Casimir bounds for spins 1/2 and 1 on a polyhedron of 14 triangles and 6 quadrilaterals

Sites 1…6 have spin s = 1/2; sites 7…15 have spin s = 1. H = Σ J Sᵢ·Sⱼ over 33 bonds:
J = 4 on 10–11, 10–12, 10–14, 10–15, 11–15, 12–14, 13–14, 13–15, 14–15
J = 3 on 4–8, 5–9, 6–7, 7–10, 7–14, 8–14, 8–15, 9–10, 9–15
J = 1 on 1–2, 1–3, 2–3, 4–5, 4–6, 5–6, 7–8, 7–9, 8–9, 11–12, 11–13, 12–13
J = −1 on 1–6, 2–5, 3–4
Bound E₀, the lowest of its 1,259,712 energies, by splitting H into solvable pieces.

Bounds, including those in the coupled state's steps, are rounded outwards (lower ones down, upper ones up). Gaps, the slack and its shares come from the printed numbers.

If H is a sum of pieces, E₀ is at least the sum of their lowest eigenvalues. S(A) sums the spins on the sites A, so S(A)² = Σ s(s+1) + 2Σ Sᵢ·Sⱼ. Two such spins of sizes a and b, coupled to c (written a ⊗ b → c), have S(A)·S(B) = [c(c+1) − a(a+1) − b(b+1)]/2. Images are under the 6 symmetries generated by (2 3)(4 5)(8 9)(10 14)(11 13) and (1 3 2)(4 5 6)(7 8 9)(10 14 15)(11 12 13).

Minimizing each bond, E₀ ≥ −6×(1/2)×(1/2 + 1) − 3×(1/2)×(1/2) − 3×3×(1/2)×(1 + 1) − 6×1×(1 + 1) − 6×3×1×(1 + 1) − 9×4×1×(1 + 1) = −134.25. That would need S₁₀·S(7,9,11,12,14,15) = −6×2 = −12, below its minimum −7.

A star is a site with some of its neighbours. A linear program shares the couplings among stars:
  2 S₁₀·S(7,9,11,12,14,15) ≥ −2×1×(6 + 1) = −14; likewise S₁₄·S(7,8,10,12,13,15) and S₁₅·S(8,9,10,11,13,14)
  0.5 S₇·S(6,8,9,10,14) ≥ −0.5×1×(9/2 + 1) = −2.75; likewise S₈·S(4,7,9,14,15) and S₉·S(5,7,8,10,15)
  0.5 S₁₁·S(10,12,13,15) ≥ −0.5×1×(4 + 1) = −2.5; likewise S₁₂·S(10,11,13,14) and S₁₃·S(11,12,14,15)
  0.5 S₄·S(5,6,8) ≥ −0.5×(1/2)×(2 + 1) = −0.75; likewise S₅·S(4,6,9) and S₆·S(4,5,7)
  0.5 S₁₀·S(7,11,12) ≥ −0.5×1×(3 + 1) = −2 [6 images]
  0.5 S₁·S(2,3) ≥ −0.5×(1/2)×(1 + 1) = −0.5; likewise S₂·S(1,3) and S₃·S(1,2)
  0.5 S₁₀·S(11,12) ≥ −0.5×1×(2 + 1) = −1.5; likewise S₁₄·S(12,13) and S₁₅·S(11,13)
  −S₁·S₆ ≥ −(1/2)×(1/2) = −0.25; likewise S₂·S₅ and S₃·S₄
  2 S₄·S₈ ≥ −2×(1/2)×(1 + 1) = −2; likewise S₅·S₉ and S₆·S₇
Pairs in several pieces get their full J: 2×0.5 = 1 on 1–2, 4–5, 7–8, 11–12; 2 + 2×0.5 = 3 on 4–8, 7–10; 2 + 4×0.5 = 4 on 10–11; 2×2 = 4 on 10–14 (and pairs equivalent by symmetry). So E₀ ≥ −3×14 − 3×2.75 − 3×2.5 − 3×0.75 − 6×2 − 3×0.5 − 3×1.5 − 3×0.25 − 3×2 = −84.75. No weights do better: ⟨Sᵢ·Sⱼ⟩ = −0.5 on 1–2; 0.25 on 1–6; −0.25 on 4–5; −1 on 4–8, 7–10, 10–14, 11–12; −1.25 on 7–8; −1.5 on 10–11 (and images) obeys all such inequalities at this energy. But it makes S(10,11,12)² = 6 + 2×(−2×1.5 − 1) = −2, below its minimum 0.

Adding triangles:
  S₇·S(6,10,14) ≥ −1×(5/2 + 1) = −3.5; likewise S₈·S(4,14,15) and S₉·S(5,10,15)
  0.5 S(1,2,3)² ≥ 0.5×(1/2)×(3/2) = 0.375
  0.5 S₄·S(5,8) ≥ −0.5×(1/2)×(3/2 + 1) = −0.625; likewise S₄·S(6,8), S₅·S(4,9), S₅·S(6,9), S₆·S(4,7) and S₆·S(5,7)
  0.5 S(7,8,14)² ≥ 0; likewise S(7,9,10)² and S(8,9,15)²
  0.5 S(7,10,14)² ≥ 0; likewise S(8,14,15)² and S(9,10,15)²
  0.5 S(10,11,12)² ≥ 0; likewise S(11,13,15)² and S(12,13,14)²
  1.5 S(10,11,15)² ≥ 0; likewise S(10,12,14)² and S(13,14,15)²
  −S₁·S₆ ≥ −(1/2)×(1/2) = −0.25; likewise S₂·S₅ and S₃·S₄
  S₄·S₈ ≥ −(1/2)×(1 + 1) = −1; likewise S₅·S₉ and S₆·S₇
Pairs in several pieces get their full J: 2×0.5 = 1 on 4–5; 2×1 + 2×0.5 = 3 on 4–8; 3×1 = 3 on 7–10; 3 + 1 = 4 on 10–11, 10–14 (and pairs equivalent by symmetry). Subtract the squares' s(s+1) terms, 27×2 + 1.5×0.75 = 55.125. So E₀ ≥ −3×3.5 + 0.375 − 6×0.625 − 3×0.25 − 3×1 − 55.125 = −72.75. Bicliques such as S(7,15)·S(8,9,10,14) gain nothing.

S(A)², S(B)² and S(A)·S(B) commute, so mixed pieces are solvable too, bonded or not:
  (191/87) S₁₀·S(7,9,11,12,14,15) + (8/29) S(7,9,11,12,14,15)² is least at 1 ⊗ 3 → 2: (191/87)×(−4) + (8/29)×12 = −476/87 [3 images]
  −(8/29) S(7,8,9)·S(10,11,12) + (13/174) S(7,8,9)² + (23/174) S(10,11,12)² is least at 3 ⊗ 3 → 6: −(8/29)×9 + (13/174)×12 + (23/174)×12 = 0 [3 images]
  −(24/29) S₁₀·S(8,13,14,15) + (23/87) S(8,13,14,15)² is least at 1 ⊗ 1 → 2: −(24/29)×1 + (23/87)×2 = −26/87 [3 images]
  (8/15) S₄·S(5,6,8) + (1/15) S(5,6,8)² is least at 1/2 ⊗ 2 → 3/2: (8/15)×(−3/2) + (1/15)×6 = −2/5 [3 images]
  −(2/15) S(4,5)·S(6,7) + (1/30) S(4,5)² + (37/30) S(6,7)² is least at 1 ⊗ 1/2 → 3/2: −(2/15)×(1/2) + (1/30)×2 + (37/30)×(3/4) = 37/40 [3 images]
  (8/87) S(10,11)·S(12,15) + (4/29) S(10,11)² − (2/29) S(12,15)² is least at 1 ⊗ 2 → 1: (8/87)×(−3) + (4/29)×2 − (2/29)×6 = −12/29 [6 images]
  (1/2) S(1,2,3)² ≥ (1/2)×(1/2)×(3/2) = 3/8
  −S₁·S₆ ≥ −(1/2)×(1/2) = −1/4; likewise S₂·S₅ and S₃·S₄
  −(94/87) S₇·S₁₂ ≥ −(94/87)×1×1 = −94/87; likewise S₈·S₁₃ and S₉·S₁₁
Pairs in several pieces get their full J: 2×8/15 + 2/15 + 1/15 − 2×2/15 = 1 on 4–5; 2/15 − 2/15 = 0 on 4–7; 37/15 + 8/15 = 3 on 4–8; 16/29 + 3×13/87 = 1 on 7–8; 191/87 + 16/29 + 46/87 − 8/29 = 3 on 7–10; 16/29 − 2×8/29 = 0 on 7–11; 2×16/29 + 46/87 − 2×8/29 − 94/87 = 0 on 7–12; 2×16/29 − 8/29 − 24/29 = 0 on 7–15; 191/87 + 16/29 + 46/87 + 8/29 + 23/87 + 2×8/87 = 4 on 10–11; 2×16/29 − 2×4/29 − 24/29 = 0 on 10–13; 2×191/87 + 16/29 + 46/87 + 2×8/87 − 2×24/29 = 4 on 10–14; 16/29 + 23/87 + 2×8/87 = 1 on 11–12 (and pairs equivalent by symmetry). Subtract the squares' s(s+1) terms, (4271/290)×2 + (29/5)×(3/4) = 19607/580. So E₀ ≥ −3×476/87 − 3×26/87 − 3×2/5 + 3×37/40 − 6×12/29 + 3/8 − 3×1/4 − 3×94/87 − 19607/580 = −32271/580.

Any state's mean energy bounds E₀ from above. A collinear state with 2, 7, 8, 9, 11, 12, 13 down frustrates 14 bonds and gives −6×4 − 6×3 − 3×1.5 − 4×0.25 + 5×0.25 + 6×1 + 3×4 = −28.25. In a coupled state Sᵢ acts as gᵢS(A) (projection theorem), with g = 1 at first. Joining A to B adds the energy K times the product S(A)·S(B), where K = Σ J gᵢgⱼ over the bonds between them:
  Align S(1,2) to 1: g = 1/2, inner bonds 1×0.25 = 0.25.
  Align S(10,13) to 2: g = 1/2.
  Align S(11,14) to 2: g = 1/2.
  Align S(12,15) to 2: g = 1/2.
  S(1,2) with S₃, 1 ⊗ 1/2 → 1/2: product (0.75 − 2 − 0.75)/2 = −1, K = 2×1×(1/2) = 1, energy −1; g scales by (2 − 1)/0.75 = 4/3 and −1/3.
  S(1,2,3) with S₈, 1/2 ⊗ 1 → 3/2: product (3.75 − 0.75 − 2)/2 = 0.5, K = 0, energy 0; g scales by (0.75 + 0.5)/3.75 = 1/3 and 2/3.
  S₅ with S₉, 1/2 ⊗ 1 → 1/2: product (0.75 − 0.75 − 2)/2 = −1, K = 3, energy −3; g scales by (0.75 − 1)/0.75 = −1/3 and 4/3.
  S(1,2,3,8) with S₄, 3/2 ⊗ 1/2 → 1: product (2 − 3.75 − 0.75)/2 = −1.25, K = −1×(−1/9) + 3×(2/3) = 19/9, energy −95/36; g scales by (3.75 − 1.25)/2 = 5/4 and −1/4.
  S(5,9) with S(11,14), 1/2 ⊗ 2 → 5/2: product (8.75 − 0.75 − 6)/2 = 1, K = 0, energy 0; g scales by (0.75 + 1)/8.75 = 1/5 and 4/5.
  S₆ with S₇, 1/2 ⊗ 1 → 1/2: product (0.75 − 0.75 − 2)/2 = −1, K = 3, energy −3; g scales by (0.75 − 1)/0.75 = −1/3 and 4/3.
  S(6,7) with S(12,15), 1/2 ⊗ 2 → 5/2: product (8.75 − 0.75 − 6)/2 = 1, K = 0, energy 0; g scales by (0.75 + 1)/8.75 = 1/5 and 4/5.
  S(1,2,3,4,8) with S(10,13), 1 ⊗ 2 → 3: product (12 − 2 − 6)/2 = 2, K = 0, energy 0; g scales by (2 + 2)/12 = 1/3 and 2/3.
  S(1,2,3,4,8,10,13) with S(6,7,12,15), 3 ⊗ 5/2 → 5/2: product (8.75 − 12 − 8.75)/2 = −6, K = −1×(−1/15)×(5/54) + 1×(−1/12)×(−1/15) + 1×(4/15)×(5/18) + 3×(5/18)×(2/5) + 3×(4/15)×(1/3) + 3×4×(1/3)×(2/5) + 1×(1/3)×(2/5) = 3919/1620, energy −3919/270; g scales by (12 − 6)/8.75 = 24/35 and 11/35.
  S(1,2,3,4,6,7,8,10,12,13,15) with S(5,9,11,14), 5/2 ⊗ 5/2 → 0: product (0 − 8.75 − 8.75)/2 = −8.75, K > 2.53743, energy < −22.2025.
So E₀ ≤ 0.25 − 1 − 2×3 − 95/36 − 3919/270 − 22.2025 < −46.106, with S = 0.

method | certified E₀ | relative gap to −48.719
33 bonds | ≥ −134.250 | 176%
+ 327 stars | ≥ −84.750 | 74%
+ 17 triangles | ≥ −72.750 | 49%
+ 72 bicliques | ≥ −72.750 | 49%
28 pieces as above | ≥ −55.640 | 14%
best mixed pieces found on pairs, ≤ 6 connected sites, stars or bicliques (0.6 s) | ≥ −55.472 | 14%
SDP, ⟨O†O⟩ ≥ 0 for O linear in the spins (25 moments, <0.1 s) | ≥ −75.523 | 55%
SDP, O quadratic (917 moments, 2 s) | ≥ −50.110 | 2.9%
collinear | ≤ −28.250 | 42%
coupled | ≤ −46.106 | 5.4%
matrix-product state (80 multiplets kept, S = 0, 2 s) | ≤ −48.719 | 0

Uncertified ⟨Sᵢ·Sⱼ⟩, averaged over images, in the matrix-product state (coupled state in brackets): −0.243 (−0.250) on 1–2, 0.187 (0.071) on 1–6, −0.115 (−0.026) on 4–5, −0.886 (−0.944) on 4–8, −0.495 (−0.361) on 7–8, −0.619 (−0.498) on 7–10, −0.770 (−0.680) on 10–11, −0.523 (−0.680) on 10–14, −0.575 (−0.680) on 11–12. The last split's slack, −48.719 + 55.64 = 6.921, divides among its pieces by how far their means in that state (from unrounded correlations) exceed their minima:
piece | mean | minimum | share with images
−(24/29) S₁₀·S(8,13,14,15) + (23/87) S(8,13,14,15)² | 0.31 | −26/87 | 26%
−(8/29) S(7,8,9)·S(10,11,12) + (13/174) S(7,8,9)² + (23/174) S(10,11,12)² | 0.55 | 0 | 24%
(191/87) S₁₀·S(7,9,11,12,14,15) + (8/29) S(7,9,11,12,14,15)² | −5.12 | −476/87 | 15%
−(2/15) S(4,5)·S(6,7) + (1/30) S(4,5)² + (37/30) S(6,7)² | 1.23 | 0.925 | 13%
(8/87) S(10,11)·S(12,15) + (4/29) S(10,11)² − (2/29) S(12,15)² | −0.30 | −12/29 | 10%
−(94/87) S₇·S₁₂ | −0.95 | −94/87 | 6%
(8/15) S₄·S(5,6,8) + (1/15) S(5,6,8)² | −0.325 | −0.4 | 3%
−S₁·S₆ | −0.187 | −0.25 | 3%
0.5 S(1,2,3)² | 0.395 | 0.375 | <0.5%